An electron in a nanocrystal of cubic symmetry with 32 facets

In nm, the crystal is cut out by x + y + z ≤ 5 and 3x + y + z ≤ 9, with their images under every permutation and sign change of x, y and z. Bound the lowest eigenvalue λ of the continuum −∇² with hard walls, and the confinement energy 38.1λ/m meV for an effective mass of m = 0.25 electron masses.

Bounds are rounded outwards (lower ones down, upper ones up). Gaps, percentages and energies in meV come from the printed bounds.

facet | copies | corners | area | distance from (0, 0, 0) | copies×area/distance
x + y + z = 5 | 8 | (2, 2, 1), (1, 2, 2), (2, 1, 2) | √3/2 | 5√3/3 | 12/5
3x + y + z = 9 | 24 | (3, 0, 0), (9/4, 9/4, 0), (2, 2, 1), (2, 1, 2), (9/4, 0, 9/4) | 5√11/4 | 9√11/11 | 110/3

The volume is 20/3 + 90 = 290/3, and a ball of that volume has a lower level (Faber–Krahn), so λ ≥ 1.217. A trial state that is constant on scaled copies of the surface gives λ ≤ π²Σ(area/distance)/(3×volume) ≈ π²×39.067/(3×96.667), at most 1.330.

The section at height z or −z has the area S = 27 − 6z + z²/3 for 0 ≤ z ≤ 1, 26 − 4z − 2z²/3 for 1 ≤ z ≤ 2, −54 + 84z − 74z²/3 for 2 ≤ z ≤ 9/4 and 162 − 108z + 18z² for 9/4 ≤ z ≤ 3. By Faber–Krahn in the plane it costs at least V = (2.4048255…)²π/S, so the lowest level of −f″ + Vf is a lower bound. With each slab's least V, integrate −f″ + Vf = 1.11f downwards from f(3) = 0:

down to z | largest S | V ≥ | −f′/f
2.8 | 0.7200 | 25.2 | 6.51
2.6 | 2.880 | 6.30 | 3.37
2.4 | 6.480 | 2.80 | 2.23
2.2 | 11.41 | 1.59 | 1.61
2 | 15.33 | 1.18 | 1.23
1.8 | 16.64 | 1.09 | 0.984
1.6 | 17.89 | 1.01 | 0.805
1.4 | 19.09 | 0.951 | 0.666
1.2 | 20.24 | 0.897 | 0.550
1 | 21.33 | 0.851 | 0.448
0.8 | 22.41 | 0.810 | 0.356
0.6 | 23.52 | 0.772 | 0.269
0.4 | 24.653 | 0.736 | 0.184
0.2 | 25.81 | 0.703 | 0.098
0 | 27.00 | 0.672 | 0.0099

With no node and f still growing at the middle, λ ≥ 1.11. Among states even under x → −x, y → −y and z → −z, Liu's Crouzeix–Raviart bound (10246 faces) puts the first two levels above 1.18 and 3.63. Given the second, Lehmann–Goerisch turns each Ritz upper bound into a lower one, here with polynomials on 64 tetrahedra:

degree | functions | lower | upper | gap/upper | time
2 | 91 | 1.229 | 1.255 | 2.1% | 20 ms
3 | 298 | 1.2371 | 1.2388 | 0.14% | 40 ms
4 | 698 | 1.23765 | 1.23807 | 0.034% | 0.1 s
6 | 2333 | 1.237813 | 1.237883 | 0.0057% | 0.6 s

With 1.237813 ≤ λ ≤ 1.237883, the energy is 188.642 to 188.654 meV, of which Faber–Krahn proves 98% and the slices 90%. The lowest level that is odd under x → −x lies in [2.5290, 2.5303], by the same method, so it is 196.76 to 196.98 meV higher.